Effective mass along ∇x from the ground state's density, in a square lattice with plane group p4

In the infinite continuum, H = −∇² + (∇²√ρ)/√ρ has ground state √ρ, where

ρ = 1 + 0.25 C₁ − 0.1 C₂
C₁ = cos(2x + y) + cos(x − 2y)
C₂ = cos 3x + cos 3y

For small k along ∇x the lowest band is φ|k|². Bound φ = m/m*, which is also a mean-field condensate's superfluid fraction at this density.

Bounds are rounded outwards (lower ones down, upper ones up). Percentages come from the printed numbers.

For periodic u, the state √ρ exp(iκ(x + u)) has energy κ²J, where J = ⟨ρ|∇(x + u)|²⟩ is a mean over the cell. The best u is exact to order κ², so φ = min J. Subdividing the cell proves 0.4 ≤ ρ ≤ 1.6, so φ ≥ 0.4. By Cauchy–Schwarz, any conserved current also gives a lower bound. A uniform one gives φ ≥ 1/⟨1/ρ⟩ ≥ 0.91, and straight streamlines (Leggett) the mean of each line's harmonic mean, φ ≥ 0.92. At fixed x, ρ averages to 1 − 0.1 cos 3x, so the best u(x) gives the harmonic mean of that, φ ≤ 0.995.

Any u has a residual r = ∇·ρ∇(x + u), and correcting it would lower J by exactly ⟨r (−∇·ρ∇)⁻¹ r⟩. Replacing ρ there by its extremes puts the minimum between J − R/0.4 and J − R/1.6, where R = ⟨r (−∇²)⁻¹ r⟩. These 18 waves are needed, with −∇²f = tf:

wave | t | mean square
f₁ = sin(2x + y) | 5 | 1/2
f₂ = sin(x − 2y) | 5 | 1/2
f₃ = sin 3x | 9 | 1/2
f₄ = sin(x + y) | 2 | 1/2
f₅ = sin(x − y) | 2 | 1/2
f₆ = sin(2x + 2y) | 8 | 1/2
f₇ = sin(2x − 2y) | 8 | 1/2
f₈ = sin(3x − y) | 10 | 1/2
f₉ = sin(x + 3y) | 10 | 1/2
f₁₀ = sin(3x + 3y) | 18 | 1/2
f₁₁ = sin(3x − 3y) | 18 | 1/2
f₁₂ = sin(4x + 2y) | 20 | 1/2
f₁₃ = sin(4x − 2y) | 20 | 1/2
f₁₄ = sin(2x + 4y) | 20 | 1/2
f₁₅ = sin(2x − 4y) | 20 | 1/2
f₁₆ = sin(5x + y) | 26 | 1/2
f₁₇ = sin(x − 5y) | 26 | 1/2
f₁₈ = sin 6x | 36 | 1/2

∇x·∇C₁ = −2 f₁ − f₂ and ∇x·∇C₂ = −3 f₃. So u = 0 has r = −0.5 f₁ − 0.25 f₂ + 0.3 f₃ and R = 0.5²×(1/2)/5 + 0.25²×(1/2)/5 + 0.3²×(1/2)/9 ≈ 0.03625, giving 0.909 ≤ φ ≤ 0.978, which gains nothing from below. Next vary u in f₁, f₂ and f₃.

−∇·(C₁∇f₁) = (5/2) f₈ + (5/2) f₉ + 5 f₁₂
−∇·(C₂∇f₁) = (1/2) f₅ + f₇ + 4 f₁₄ + (11/2) f₁₆
−∇·(C₁∇f₂) = (5/2) f₈ − (5/2) f₉ + 5 f₁₅
−∇·(C₂∇f₂) = −(1/2) f₄ − f₆ + 4 f₁₃ + (11/2) f₁₇
−∇·(C₁∇f₃) = (3/2) f₅ + 3 f₆ + 6 f₁₃ + (15/2) f₁₆
−∇·(C₂∇f₃) = (9/2) f₁₀ + (9/2) f₁₁ + 9 f₁₈

With coefficients c₁, c₂ and c₃, J = 1 + 0.5 c₁ + 0.25 c₂ − 0.3 c₃ + 2.5 c₁² + 2.5 c₂² + 4.5 c₃². Near its minimum, u = −0.1 f₁ − 0.05 f₂ + 0.03 f₃ has J ≈ 0.96380 and
r = 0.03 f₃ + 0.0025 f₄ − 0.01625 f₅ − 0.0175 f₆ − 0.01 f₇ + 0.09375 f₈ + 0.03125 f₉ + 0.0135 f₁₀ + 0.0135 f₁₁ + 0.125 f₁₂ − 0.065 f₁₃ − 0.04 f₁₄ + 0.0625 f₁₅ − 0.11125 f₁₆ − 0.0275 f₁₇ + 0.027 f₁₈.
Then R ≈ 0.00154 (its largest parts being 29% from f₈, 25% from f₁₂ and 15% from f₁₆), so 0.9599 ≤ φ ≤ 0.9629. The best u has the symmetry of ∇x·∇ρ, and all such waves up to a cutoff give:

symmetrized waves in u | J ≤ | φ ≥ | φ ≤ | width/(1 − φ) | time
14 with t ≤ 9 | 0.9637 | 0.9599 | 0.9628 | 7.6% | 0.9 ms
34 with t ≤ 20 | 0.96244 | 0.96146 | 0.96220 | 1.9% | 3 ms
80 with t ≤ 50 | 0.962005 | 0.961955 | 0.961993 | 0.10% | 4 ms
178 with t ≤ 113 | 0.96198037 | 0.96197999 | 0.96198028 | 0.00076% | 3 ms

So 1.03952234 ≤ m*/m ≤ 1.03952267. Second order in ρ − 1 gives 1 − 0.03625, which is provably too high, by about 4.7% of 1 − φ.

Changing the modulation gives:

ρ | second order | certified φ
1 + 0.125 C₁ − 0.05 C₂ | 0.9909 | [0.9908, 0.9909]
1 − 0.1 C₂ | 0.9950 | [0.9949, 0.9950]
1 + 0.25 C₁ | 0.9688 | [0.9676, 0.9677]